Casimir inequalities for a spin-½ Heisenberg strip with three sites and two triangles per cell

Each cell n ∈ ℤ has spins aₙ, bₙ and cₙ of length ½ (ħ = 1), and

H = Σₙ [aₙ·bₙ + aₙ·cₙ + aₙ·aₙ₊₁ + bₙ·cₙ + cₙ·aₙ₊₁].

Bound the ground-state energy per cell, e, in exact rationals by adding angular momenta.

Bounds and percentage ranges are rounded outwards (lower ends down, upper ends up), but a fraction's decimal after ≈ is rounded to the nearest. The gap and percentages come from the printed bounds.

Averaged over n, let x = ⟨aₙ·bₙ⟩, y = ⟨aₙ·cₙ⟩, z = ⟨aₙ·aₙ₊₁⟩, u = ⟨bₙ·cₙ⟩ and v = ⟨cₙ·aₙ₊₁⟩, so that e = x + y + z + u + v. A block here is two groups of spins, with one coupling inside each and one between them. The pairs in a group of total length A add up to [A(A + 1) − Σs(s + 1)]/2, and groups of lengths A ≥ B have a scalar product in [−B(A + 1), AB]. A block's lowest level is a linear inequality on the means, and a linear program combines these.

Single bonds give x ≥ −3/4, y ≥ −3/4, z ≥ −3/4, u ≥ −3/4 and v ≥ −3/4, so e ≥ −3/4 − 3/4 − 3/4 − 3/4 − 3/4 = −15/4 = −3.75.

Blocks of three spins:
- (a₁ + b₁ + c₁)² ≥ 3/4 (spin ½ or more) puts its three pairs' sum at or above (3/4 − 3×3/4)/2, so x + y + u ≥ −3/4 (the last optimum had −9/4).
- a₁·(b₁ + a₂) ≥ −½×(1 + 1), so x + z ≥ −1 (was −3/2).
- (a₁ + c₁ + a₂)² ≥ 3/4 (spin ½ or more) puts its three pairs' sum at or above (3/4 − 3×3/4)/2, so y + z + v ≥ −3/4 (was −9/4).
- c₁·(b₁ + a₂) ≥ −½×(1 + 1), so u + v ≥ −1 (was −3/2).
Then e = (1/2)(x + y + u) + (1/2)(x + z) + (1/2)(y + z + v) + (1/2)(u + v) ≥ −3/8 − 1/2 − 3/8 − 1/2 = −7/4 = −1.75. An optimal point is x = −1/2, y = 1/4, z = −1/2, u = −1/2, v = −1/2.

Blocks of four spins:
- a₂·(a₁ + c₁ + b₂) ≥ −½×(3/2 + 1), so x + z + v ≥ −5/4 (was −3/2).
- a₂·(a₁ + c₁ + a₃) ≥ −½×(3/2 + 1), so 2z + v ≥ −5/4 (was −3/2).
Then e = (3/4)(x + y + u) + (1/4)(x + z + v) + (1/4)(y + z + v) + (1/4)(2z + v) + (1/4)(u + v) ≥ −9/16 − 5/16 − 3/16 − 5/16 − 1/4 = −13/8 = −1.625. An optimal point is x = −3/8, y = 1/8, z = −3/8, u = −1/2, v = −1/2.

Blocks of five spins:
- a₂·(a₁ + c₁ + b₂ + a₃) ≥ −½×(2 + 1), so x + 2z + v ≥ −3/2 (was −13/8).
Then e = (2/3)(x + y + u) + (1/3)(x + 2z + v) + (1/3)(y + z + v) + (1/3)(u + v) ≥ −1/2 − 1/2 − 1/4 − 1/3 = −19/12 ≈ −1.5833. An optimal point is x = −5/12, y = 1/12, z = −1/4, u = −5/12, v = −7/12. Such blocks of six gain nothing in x, y, z, u and v alone.

Bring in the uncoupled p = ⟨bₙ·aₙ₊₁⟩, which must cancel in the end:
- With a₁ + b₁ + a₂ of length ½ or 3/2, 3 c₁·(a₁ + b₁ + a₂) + a₁·b₁ + a₁·a₂ + b₁·a₂ is at least −9/4 − 3/4 = −3 or −15/4 + 3/4 = −3, so x + 3y + z + 3u + 3v + p ≥ −3.
- b₁·a₂ ≤ ½×½, so p ≤ 1/4.
Then e = (1/5)(x + 3y + z + 3u + 3v + p) + (2/5)(x + y + u) + (2/5)(x + 2z + v) − (1/5)p ≥ −3/5 − 3/10 − 3/5 − 1/20 = −31/20 = −1.55. An optimal point is x = −9/20, y = 3/20, z = −1/4, u = −9/20, v = −11/20, p = 1/4.

All two-group blocks of up to six among seven consecutive spins (ordered a₁, b₁, c₁, a₂, …), with 18 unknowns, give e ≥ −3/2 = −1.5 from 7 inequalities, a separate certificate that is not printed. The uncoupled p was picked with hindsight, by trying subsets of the means in this program's certificate.

From above, take products of blocks in which two groups at full length are coupled to their least total spin. The projection theorem gives the moments, and a bond between blocks has their product. Periods of 1, 2 and 3 cells were searched.
- Single spins, repeated every two cells: point a₁, c₁, b₂ up and b₁, a₂, c₂ down. Then x = −1/4, y = 1/4, z = −1/4, u = −1/4 and v = −1/4, so e ≤ −3/4 = −0.75.
- Pairs, repeated every two cells: couple a₁ with b₁ to a singlet, so that ⟨a₁·b₁⟩ = −3/4; likewise c₁ with a₂; likewise b₂ with c₂. Then x = (−3/4 + 0)/2 = −3/8, y = 0, z = 0, u = (0 − 3/4)/2 = −3/8 and v = (−3/4 + 0)/2 = −3/8, so e ≤ −9/8 = −1.125.
- Up to five spins, repeated every two cells: couple a₁ + c₁ (spin 1) with b₁ + a₂ (spin 1) to a singlet, so that, for example, ⟨a₁·b₁⟩ = −1/2; couple b₂ with c₂ to a singlet, so that ⟨b₂·c₂⟩ = −3/4. Then x = (−1/2 + 0)/2 = −1/4, y = (1/4 + 0)/2 = 1/8, z = (−1/2 + 0)/2 = −1/4, u = (−1/2 − 3/4)/2 = −5/8 and v = (−1/2 + 0)/2 = −1/4, so e ≤ −5/4 = −1.25.

Numerically, weighted clusters of 13 spins certify e ≥ −1.409 (0.6 s for the best cluster tried), and a matrix-product state of bond dimension 32 certifies e ≤ −1.375 (1 s). The gap between the rational bounds −3/2 (from all two-group blocks) and −5/4 is 0.250, about 18% of |e| ≈ 1.375. By the numerical bounds, the rational lower bound's own error is 36 to 50% of that gap.

The matrix-product state has x = −0.274, y = 0.157, z = −0.304, u = −0.585, v = −0.369 and p = 0.218 (uncertified). Its excess over −31/20 is the sum of each inequality's slack times its multiplier:

inequality | slack | multiplier | product
x + 3y + z + 3u + 3v + p ≥ −3 | 0.249 | 1/5 | 0.050
x + y + u ≥ −3/4 | 0.048 | 2/5 | 0.019
x + 2z + v ≥ −3/2 | 0.249 | 2/5 | 0.100
p ≤ 1/4 | 0.032 | 1/5 | 0.006

These products, from the rounded means, add up to 0.175.

With coupling J on the v bonds, e = x + y + z + u + Jv. Keep to coupled pairs. Other blocks then matter too:
- a₂·(a₁ + a₃) ≥ −½×(1 + 1), so z ≥ −1/2.
- a₂·(c₁ + b₂) ≥ −½×(1 + 1), so x + v ≥ −1.

J | optimal x, y, z, u, v | e ≥
0 to 1/2 | 0, 0, −1/2, −3/4, −1/4 | −5/4 − (1/4)J
1/2 to 1 | −1/4, 1/12, −5/12, −7/12, −5/12 | −7/6 − (5/12)J
1 to 3 | −5/12, 1/12, −1/4, −5/12, −7/12 | −1 − (7/12)J
3 to 4 | −1/4, 1/4, −1/4, −1/4, −3/4 | −1/2 − (3/4)J